Quantum bond vibrations in a C₁₈H₁₂ skeleton with one five-membered ring, one six-membered ring and two seven-membered rings

In a Su–Schrieffer–Heeger model without Coulomb terms, 18 π electrons in all, each of spin ½, move on 18 carbon atoms, bonded along 1–2–3–4–5–6–7–8–9–10–11–12–13–3, 1–18–17–5, 4–10, 8–16–15–14–9. The one-electron matrix h has −t on each of the 21 bonds, and each t is the coordinate of its own untruncated oscillator, with the potential (t − 1)²/κ and the quantum ω. In units of an unstrained bond's hopping, κ = 1 and ω = 0.05. Enclose the ground energy E, counted from the free oscillators' zero-point energy.

Bounds are rounded outwards (lower ones down, upper ones up), and both terms of a bond's energy are rounded so as to lower it. The tables' gaps come from the printed numbers.

At t = 1, det(x + h) = (x − 1)(x¹⁷ + x¹⁶ − 20x¹⁵ − 20x¹⁴ + 160x¹³ + 158x¹² − 660x¹¹ − 636x¹⁰ + 1505x⁹ + 1399x⁸ − 1879x⁷ − 1665x⁶ + 1180x⁵ + 982x⁴ − 304x³ − 230x² + 27x + 17). The occupied Hückel levels are −2.499, −2.125, −1.815, −1.564, −1.311, −1.139, −1.000, −0.498, −0.403, which before rounding give −24.707. A Lewis structure that doubles 1–2, 3–13, 4–5, 6–7, 8–16, 9–10, 11–12, 14–15, 17–18, at t = 2, gives E ≤ −9·3 = −27.

At any geometry the electrons' energy is at least −tr|X|, with X = h − μ, and tr|X| ≤ tr(A + XA⁻¹X)/2 for every matrix A > 0. That is quadratic in the t's, so H lies above a set of softened harmonic oscillators. For μ = 0 and a diagonal A, each atom adds −A/2. A bond gains −ct², with c the mean of 1/A on its two atoms, and its ground energy is −c/(1 − κc) + (ω/2)(√(1 − κc) − 1).
A = 2.5, as in McClelland's bound, gives E ≥ −18·1.25 − 21(0.6667 + 0.0057) = −36.6204. Better, take A = 2.4 on the twelve atoms with two bonds and 2.8 on the six atoms with three bonds:
eight bonds of type 2–2: c = 5/12, 1 − κc = 7/12, energy −0.7143 − 0.006
eight bonds of type 2–3: c = 65/168, 1 − κc = 103/168, energy −0.6311 − 0.0055
five bonds of type 3–3: c = 5/14, 1 − κc = 9/14, energy −0.5556 − 0.005
So E ≥ −(12·2.4 + 6·2.8)/2 − 8·0.7203 − 8·0.6366 − 5·0.5606 = −36.4582.

From above, relaxing the bonds to t = 1 + κp, with p the bond order, moves the levels to −3.88, −3.36, −2.94, −2.53, −2.11, −1.82, −1.59, −0.87, −0.72, at an elastic cost of 7.491. From the unrounded levels, that determinant gives E ≤ −32.154, and mixing in states with one phonon and one electron–hole pair gives E ≤ −32.201 (30 ms). The unrounded levels' HOMO–LUMO gap goes from 0.725 to 1.229. The tables give upper minus lower bound relative to the upper bound's gain over Hückel, here 7.494. The choice A = |X|, with μ at the Fermi level, makes the inequality exact at one geometry. At the relaxed one its diagonal is 2.15, 2.07, 2.44, 2.37, 2.36, 2.10, 2.09, 2.37, 2.34, 2.43, 2.12, 2.21, 2.11, 2.06, 2.14, 2.06, 2.11, 2.12. The first two rows are worked above, and each later bound is a separate certificate with a full matrix A.
A | E ≥ | gap
a number | −36.6204 | 59%
by number of bonds | −36.4582 | 57%
|X| with every t ≈ 1.59 | −33.524 | 18%
|X| at the relaxed geometry | −32.371 | 2.3%
optimized (50 ms) | −32.366 | 2.2%

At the relaxed geometry the comparison potential touches the true one and is convex, so for classical nuclei that geometry is the global minimum (to 10⁻⁶ in energy). The optimized A leaves frequencies of 0.36 to 0.80 times ω. Against the determinant it loses 0.212, 2.1% of that in the potential's minimum and 97.9% in zero-point energy, while the phonon admixture gains 0.047. Uncertified:
bonds | Hückel p | relaxed t | mean t in the lower bound
1–2 | 0.73 | 1.80 | 1.79
1–18 | 0.57 | 1.48 | 1.49
2–3 | 0.50 | 1.43 | 1.44
3–4 | 0.51 | 1.52 | 1.52
3–13 | 0.59 | 1.62 | 1.62
4–5 | 0.50 | 1.50 | 1.49
4–10 | 0.53 | 1.54 | 1.53
5–6 | 0.54 | 1.57 | 1.56
5–17 | 0.53 | 1.48 | 1.49
6–7 | 0.72 | 1.71 | 1.71
7–8 | 0.54 | 1.56 | 1.54
8–9 | 0.47 | 1.44 | 1.44
8–16 | 0.57 | 1.56 | 1.56
9–10 | 0.45 | 1.41 | 1.41
9–14 | 0.63 | 1.67 | 1.66
10–11 | 0.61 | 1.63 | 1.62
11–12 | 0.66 | 1.66 | 1.66
12–13 | 0.67 | 1.66 | 1.66
14–15 | 0.63 | 1.60 | 1.60
15–16 | 0.68 | 1.70 | 1.69
17–18 | 0.72 | 1.78 | 1.77

one change | range of relaxed t | E ≥, relaxed A | E ≥, optimized A | E ≤ | gap
ω = 0.03 | as above | −32.285 | −32.283 | −32.183 | 1.3%
ω = 0.3 | as above | −33.450 | −33.326 | −32.400 | 12%
ω = 0.5 | as above | −34.313 | −34.028 | −32.530 | 19%
ω = 1 | as above | −36.472 | −35.636 | −32.788 | 35%
κ = 0.1 | 1.04 to 1.07 | −25.475 | −25.475 | −25.455 | 2.7%
κ = 0.2 | 1.09 to 1.15 | −26.242 | −26.242 | −26.203 | 2.6%
κ = 0.3 | 1.13 to 1.22 | −27.008 | −27.008 | −26.952 | 2.5%
κ = 1.2 | 1.49 to 1.99 | unstable | −33.902 | −33.707 | 2.2%
κ = 1.5 | 1.54 to 2.30 | unstable | −36.232 | −35.982 | 2.2%